⁸⁷Rb in the f5/2–p3/2–p1/2–g9/2 shell model with a Gaussian force

⁸⁷Rb is modelled as nine protons outside an inert ⁷⁸Ni core, in the finite basis of the orbits 0f5/2, 1p3/2, 1p1/2 and 0g9/2 at ε = 0, 1.1, 2.5 and 4 MeV. They interact only through the force v exp(−r₁₂²/(0.6 b)²), for oscillator orbitals of length b, with v = −60 MeV in spin singlets and 12 MeV in triplets. Bound the ground-state energy E, the lowest of 36,998 levels.

Bounds are rounded outwards (lower ones down, upper ones up). Gaps come from the printed numbers, and each set of other percentages is rounded to sum to 100%, counting any unlisted rest.

Some diagonal elements of the interaction V, in MeV:
f5/2–f5/2, J = 0, 2, 4: −1.21, −0.30, −0.13
f5/2–p3/2, J = 1…4: 0.11, −0.06, 0.01, −0.42
f5/2–p1/2, J = 2, 3: −0.38, 0.04
p3/2–p3/2, J = 0, 2: −1.27, −0.29
p3/2–p1/2, J = 1, 2: 0.08, −0.66
p1/2–p1/2, J = 0: −0.59
Between J = 0 pairs in f5/2, p3/2, p1/2, g9/2, V ≈ [−1.21, −0.58, −0.38, −1.41; −0.58, −1.27, −0.96, −0.71; −0.38, −0.96, −0.59, −0.52; −1.41, −0.71, −0.52, −1.45].

Average over all determinants of (f5/2)⁶ (p3/2)³. Pair counts times means of the unrounded V are 15·(−0.2584) for f5/2–f5/2, 18·(−0.1513) for f5/2–p3/2 and 3·(−0.4522) for p3/2–p3/2. With Σε = 3.3, this centroid gives E ≤ −4.65.

H is the sum over 36 pairs of V + (ε₁ + ε₂)/8, whose lowest eigenvalues are at least −3.075 (J = 0⁺), −1.084 (J = 2⁺), −0.828 (J = 0⁺) and −0.452 (J = 4⁺). So E ≥ 36·(−3.075) ≥ −110.70. By Sasaki's bound one pair state holds at most (9 − 1)/2 = 4 pairs, so filling the multiplets gives E ≥ 4·(−3.075) + 20·(−1.084) + 4·(−0.828) + 8·(−0.452) ≥ −40.91.

Minimizing ⟨H⟩ over two-body density matrices that obey necessary conditions gives a lower bound. Coupled to good angular momentum, the matrix has 65 entries. D, Q and G require ⟨O†O⟩ ≥ 0 for O = aa, a†a† and a†a, and T1 and T2 require ⟨O†O + OO†⟩ ≥ 0 for a†a†a† and a†a†a, in blocks labelled by the rank and parity of O. Where a row's optimum clearly violates a block not yet imposed, one is named.
conditions | blocks, largest size | E ≥ | gap | violated eigenvalue | time
D | 13, 6 | −110.70 | 2978% | G(1⁺): −4.0 | 30 ms
DQ | 26, 6 | −110.05 | 2960% | G(1⁺): −3.5 | 50 ms
DG | 29, 9 | −7.00 | 41% | Q(0⁺): −0.15 | 80 ms
DQG | 42, 9 | −6.95 | 39% | T1(5/2⁻): −0.065 | 0.1 s
+T1 | 63, 16 | −6.81 | 35% | T2(1/2⁻): −0.013 | 0.2 s
+T2 | 88, 50 | −6.64 | 31% | – | 1 s
From above, Hartree–Fock (0.1 s) gives −4.78 and diagonalization in the better parity sector (18,521 states, 1 s) gives −5.56. So −6.64 ≤ E ≤ −5.56 MeV, with the lower bound from the +T2 row, whose own certificate isn't printed. Gaps to that upper bound are shares of 3.53 MeV, the depth of V's lowest eigenvalue.

In the trial state, the DQG certificate's squares make up its gap of 1.39 MeV (G 92%, D 7%, Q 1%). Of its 16 G blocks, these matter most. Listed, from unrounded values, are the lowest eigenvalue at the DQ optimum, the MeV lost if the block is dropped, its squares' value in the trial state, and the main transitions in its leading square.
block | eigenvalue | loss | value | transitions
(1⁺) | −3.50 | 2.6 | 0.46 | 88% g9/2→g9/2, 5% p3/2→p3/2
(2⁻) | −2.70 | 0.38 | 0.05 | 97% g9/2→f5/2
(3⁺) | −3.50 | 0.17 | 0.28 | 86% g9/2→g9/2, 6% p3/2→p3/2, 5% f5/2→f5/2
(3⁻) | −2.70 | 0.12 | 0.08 | 54% g9/2→f5/2, 42% g9/2→p3/2
(4⁻) | −2.70 | 0.056 | 0.07 | 43% g9/2→p1/2, 41% g9/2→f5/2, 7% g9/2→p3/2
(5⁻) | −2.70 | 0.046 | 0.03 | 72% g9/2→f5/2, 14% g9/2→p1/2, 9% g9/2→p3/2
(2⁺) | −3.50 | 0.024 | 0.18 | 64% p1/2→f5/2, 17% p1/2→p3/2, 9% p3/2→f5/2
(4⁺) | −3.50 | 0.0084 | 0.11 | 75% p3/2→f5/2, 13% g9/2→g9/2, 12% f5/2→p3/2

The orbits' occupations (uncertified), and the number of pairs in the fullest J = 0 state, with I the total spin:
optimum | f5/2 | p3/2 | p1/2 | g9/2 | pairs | ⟨I²⟩
DQ | 3.00 | 2.00 | 1.00 | 3.00 | 36.00 | −761.3
DQG | 5.56 | 2.81 | 0.31 | 0.31 | 1.56 | 0.01
+T1 | 5.44 | 2.81 | 0.42 | 0.33 | 1.67 | 0.0
+T2 | 5.44 | 2.90 | 0.37 | 0.29 | 1.65 | 0.3
Hartree–Fock | 6.00 | 2.95 | 0.05 | 0 | 1.00 | 3.8
diagonalization | 5.81 | 2.85 | 0.16 | 0.18 | 1.10 | 3.8
The +T2 optimum is still no state, as an odd number of nucleons has ⟨I²⟩ ≥ 3/4.

The lowest level of each of these spins, with the same H, has these two lower bounds and upper bound:
I | DQG | +T2 | E ≤
1/2 | −6.94 | −6.63 | −4.84
3/2 | −6.86 | −6.54 | −5.56
5/2 | −6.71 | −6.36 | −4.94
7/2 | −6.50 | −6.10 | −3.16
9/2 | −6.22 | −5.75 | −3.54
11/2 | −5.88 | −5.30 | −1.92
13/2 | −5.47 | −4.77 | −2.19
These figures can't order I = 1/2, 5/2, 7/2 or 9/2 against I = 3/2. Above the I = 3/2 level, I = 13/2 lies at 0.79 to 4.35 and I = 11/2 lies at 0.26 to 4.62 MeV.